Density-matrix bounds for SiAs as its bond stretches, (7e, 7o)

The bond length is set to r = 1.8, 2.07, 2.5, 3, 3.5, 4.1 and 5.2 Å. At each point H is the Coulomb Hamiltonian of 7 electrons in the 7 natural orbitals of a ²A₁ CASSCF/cc-pVDZ solution, with 20 inner orbitals (11 a₁, 1 a₂, 4 b₁, 4 b₂) kept full. The orbitals are instead those of ²B₁ at 2.5, 3, 3.5, 4.1 and 5.2 Å. This finite model is defined by its integrals in double precision, and its lower bounds say nothing about the continuum.

Orbitals at 2.07 Å (C2v labels; main atomic weights):
1 (a₁): σ; Si 3s 53%, As 4p 30%
2 (b₁), 3 (b₂): π; As 4p 60%, Si 3p 39%
4 (a₁): σ; Si 3p 48%, As 4p 32%
5 (b₁), 6 (b₂): π*; Si 3p 60%, As 4p 39%
7 (a₁): σ*; Si 3p 34%, As 4p 29%, non-valence 15%

E(r) is H's lowest doublet eigenvalue, in millihartree (mEh) from −2523.018 hartree. The correlation energy will mean its depth below Φ, the high-spin determinant of these orbitals with most weight in that state. How do the lower bounds hold up along this path, and what do they prove about its shape?

Energy bounds are rounded outwards (lower ones down, upper ones up). The gaps and percentages that follow come from the printed numbers.

⟨H⟩ is linear in the one- and two-electron density matrices (the moments), so its minimum under conditions that every state obeys is a lower bound, here certified in interval arithmetic. The minimizing moments are called the optimum. With annihilators a, occupations n = a†a and their total N, ⟨B†B⟩ ≥ 0 for any linear combination B of monomials aa (D), a†a† (Q) or a†a (G). For aaa (T1) or a†aa (T2), the three-electron terms cancel in ⟨B†B + BB†⟩ ≥ 0. With S_z = S = 1/2, the sum rules are ⟨X(N↑ − 4)⟩ = ⟨X(N↓ − 3)⟩ = ⟨XS₊⟩ = 0 for X = 1 or a†a.

Full CI gives the trial state Ψ, which is numerically exact, so the gaps below are the lower bounds' own slack.
r | state | natural occupations | weight of Φ | correlation energy | E ≤
1.8 Å | ²A₁ | 1.95 1.94 1.94 1.02 0.07 0.07 0.02 | 0.91 | 74.4 | −25.352
2.07 Å | ²A₁ | 1.94 1.91 1.91 1.02 0.10 0.10 0.03 | 0.88 | 90.4 | −90.403
2.5 Å | ²B₁ | 1.96 1.92 1.81 0.99 0.20 0.07 0.06 | 0.84 | 84.9 | −80.284
3 Å | ²B₁ | 1.95 1.83 1.47 1.00 0.53 0.16 0.06 | 0.59 | 126 | −39.949
3.5 Å | ²B₁ | 1.96 1.58 1.19 1.00 0.81 0.41 0.05 | 0.35 | 179 | −18.620
4.1 Å | ²B₁ | 1.96 1.30 1.07 1.00 0.93 0.69 0.04 | 0.21 | 238 | −10.593
5.2 Å | ²B₁ | 1.96 1.08 1.01 1.00 0.99 0.92 0.04 | 0.14 | 308 | −8.177
At 3 Å, 3.5 Å, 4.1 Å and 5.2 Å, Φ is a poor reference. It may lie well above the Hartree–Fock determinant, which would make the relative gaps there look smaller.

Lower bounds, with each gap as a share of the correlation energy:
r | DQ | DQG | DQG+T1 | DQG+T1+T2
1.8 Å | −366 (458%) | −36.23 (15%) | −29.32 (5.3%) | −25.836 (0.65%)
2.07 Å | −538 (495%) | −107.31 (19%) | −97.61 (8.0%) | −91.376 (1.1%)
2.5 Å | −695 (724%) | −99.39 (23%) | −87.87 (8.9%) | −81.349 (1.3%)
3 Å | −873 (661%) | −54.32 (11%) | −46.11 (4.9%) | −41.171 (0.97%)
3.5 Å | −1000 (548%) | −28.39 (5.5%) | −21.68 (1.7%) | −19.231 (0.34%)
4.1 Å | −1108 (461%) | −17.12 (2.7%) | −11.435 (0.35%) | −10.742 (0.063%)
5.2 Å | −1246 (402%) | −12.81 (1.5%) | −8.319 (0.046%) | −8.185 (0.0026%)
mean seconds | 0.3 | 0.5 | 1.1 | 6.3

Next is the DQG optimum, uncertified. An eigenvalue is the least value of a condition's mean square over B with coefficients of norm 1 (– if above −10⁻⁵). At 2.07 Å and 2.5 Å another doublet is so close that the optimum may resemble a mixture of states.
r | DQG gap | largest difference from Ψ's occupations | T1 eigenvalue | T2 eigenvalue | gap closed by T1
1.8 Å | 10.878 | 0.026 | −0.015 | −0.021 | 64%
2.07 Å | 16.907 | 0.21 | −0.026 | −0.033 | 57%
2.5 Å | 19.106 | 0.20 | −0.037 | −0.043 | 60%
3 Å | 14.371 | 0.063 | −0.035 | −0.039 | 57%
3.5 Å | 9.77 | 0.040 | −0.037 | −0.055 | 69%
4.1 Å | 6.527 | 0.050 | −0.038 | −0.062 | 87%
5.2 Å | 4.633 | 0.030 | −0.042 | −0.071 | 97%

At 2.07 Å, Ψ has the leading weights |2221000⟩ 0.876, |2111110⟩ 0.021, |2021200⟩ 0.021 (digits are occupations of that point's natural orbitals, in order). The DQG optimum violates T1, for example on orbitals 2, 3 [π] and 5 [π*]. For B = a₅↓a₃↓a₂↓ (braces are anticommutators), {B†, B} = n₂↓n₃↓n₅↓ + (1−n₂↓)(1−n₃↓)(1−n₅↓) = 1 − n₂↓ − n₃↓ − n₅↓ + n₂↓n₃↓ + n₂↓n₅↓ + n₃↓n₅↓ has the mean 0.004 in Ψ, but −0.007 in that optimum. Alone, this inequality gives E ≥ −107.24, closing 0.4% of the gap.

That optimum also violates T2, for example on orbitals 2 [π] and 5, 6 [π*]. For B = a†₆↑a₅↓a₂↓, {B†, B} = n₂↓n₅↓(1−n₆↑) + (1−n₂↓)(1−n₅↓)n₆↑ = n₆↑ + n₂↓n₅↓ − n₂↓n₆↑ − n₅↓n₆↑ has the mean 0.005 in Ψ, but −0.012 in that optimum. Alone, this inequality gives E ≥ −107.28, closing 0.2% of the gap.

At 2.5 Å, where the DQG gap is largest in mEh, Ψ has the leading weights |2221000⟩ 0.835, |2201200⟩ 0.061, |2211100⟩ 0.022. The DQG optimum violates T1, for example on orbitals 4 [π] and 6 [π*]. For B = a₆↑a₄↓a₄↑, {B†, B} = n₄↑n₄↓n₆↑ + (1−n₄↑)(1−n₄↓)(1−n₆↑) = 1 − n₄↑ − n₄↓ − n₆↑ + n₄↑n₄↓ + n₄↑n₆↑ + n₄↓n₆↑ has the mean 0.005 in Ψ, but −0.019 in that optimum. Alone, this inequality gives E ≥ −99.24, closing 0.8% of the gap.

That optimum also violates T2, for example on orbitals 3, 4 [π] and 6 [π*]. For B = a†₃↓a₆↑a₄↑, {B†, B} = (1−n₃↓)n₄↑n₆↑ + n₃↓(1−n₄↑)(1−n₆↑) = n₃↓ − n₃↓n₄↑ − n₃↓n₆↑ + n₄↑n₆↑ has the mean 0.005 in Ψ, but −0.009 in that optimum. Alone, this inequality gives E ≥ −99.36, closing 0.2% of the gap.

At 5.2 Å, Ψ has the leading weights |2111110⟩ 0.161, |2221000⟩ 0.141, |2201200⟩ 0.136. The DQG optimum violates T1, for example on orbitals 2 [σ], 3 [π] and 5 [π*]. Take B₁ = a₅↓a₃↑a₂↓ and B₂ = a₅↑a₃↓a₂↓.
rounded mean of | Ψ | DQG
{B₁†, B₁} = n₂↓n₃↑n₅↓ + (1−n₂↓)(1−n₃↑)(1−n₅↓) = 1 − n₂↓ − n₃↑ − n₅↓ + n₂↓n₃↑ + n₂↓n₅↓ + n₃↑n₅↓ | 0.056 | 0.120
{B₂†, B₂} = n₂↓n₃↓n₅↑ + (1−n₂↓)(1−n₃↓)(1−n₅↑) | 0.055 | 0.000
{B₁†, B₂} = [n₂↓ + (1−n₂↓)]a†₃↑a†₅↓a₅↑a₃↓ = a†₃↑a†₅↓a₅↑a₃↓ | 0.055 | 0.061
In the last column B₂ has a mean square of about zero, which by Cauchy–Schwarz leaves no room for such a cross term. For B = B₁ − 2B₂, ⟨B†B + BB†⟩ = 0.120 + 4×0.000 − 4×0.061 = −0.124, against 0.056 in Ψ. Alone, this 2×2 block gains next to nothing.

One point's lower bound and another's upper bound enclose E(5.2 Å) − E(2.07 Å), which the trial energies put at 82.226.
conditions | at least | at most | width over that
DQG | −12.81 − (−90.403) = 77.593 | −8.177 − (−107.31) = 99.133 | 26%
DQG+T1 | −8.319 − (−90.403) = 82.084 | −8.177 − (−97.61) = 89.433 | 8.9%
DQG+T1+T2 | −8.185 − (−90.403) = 82.218 | −8.177 − (−91.376) = 83.199 | 1.2%
DQG+T1 proves that 2.07 Å is the lowest of these points in this orbital space, whereas DQG cannot rule out 2.5 Å.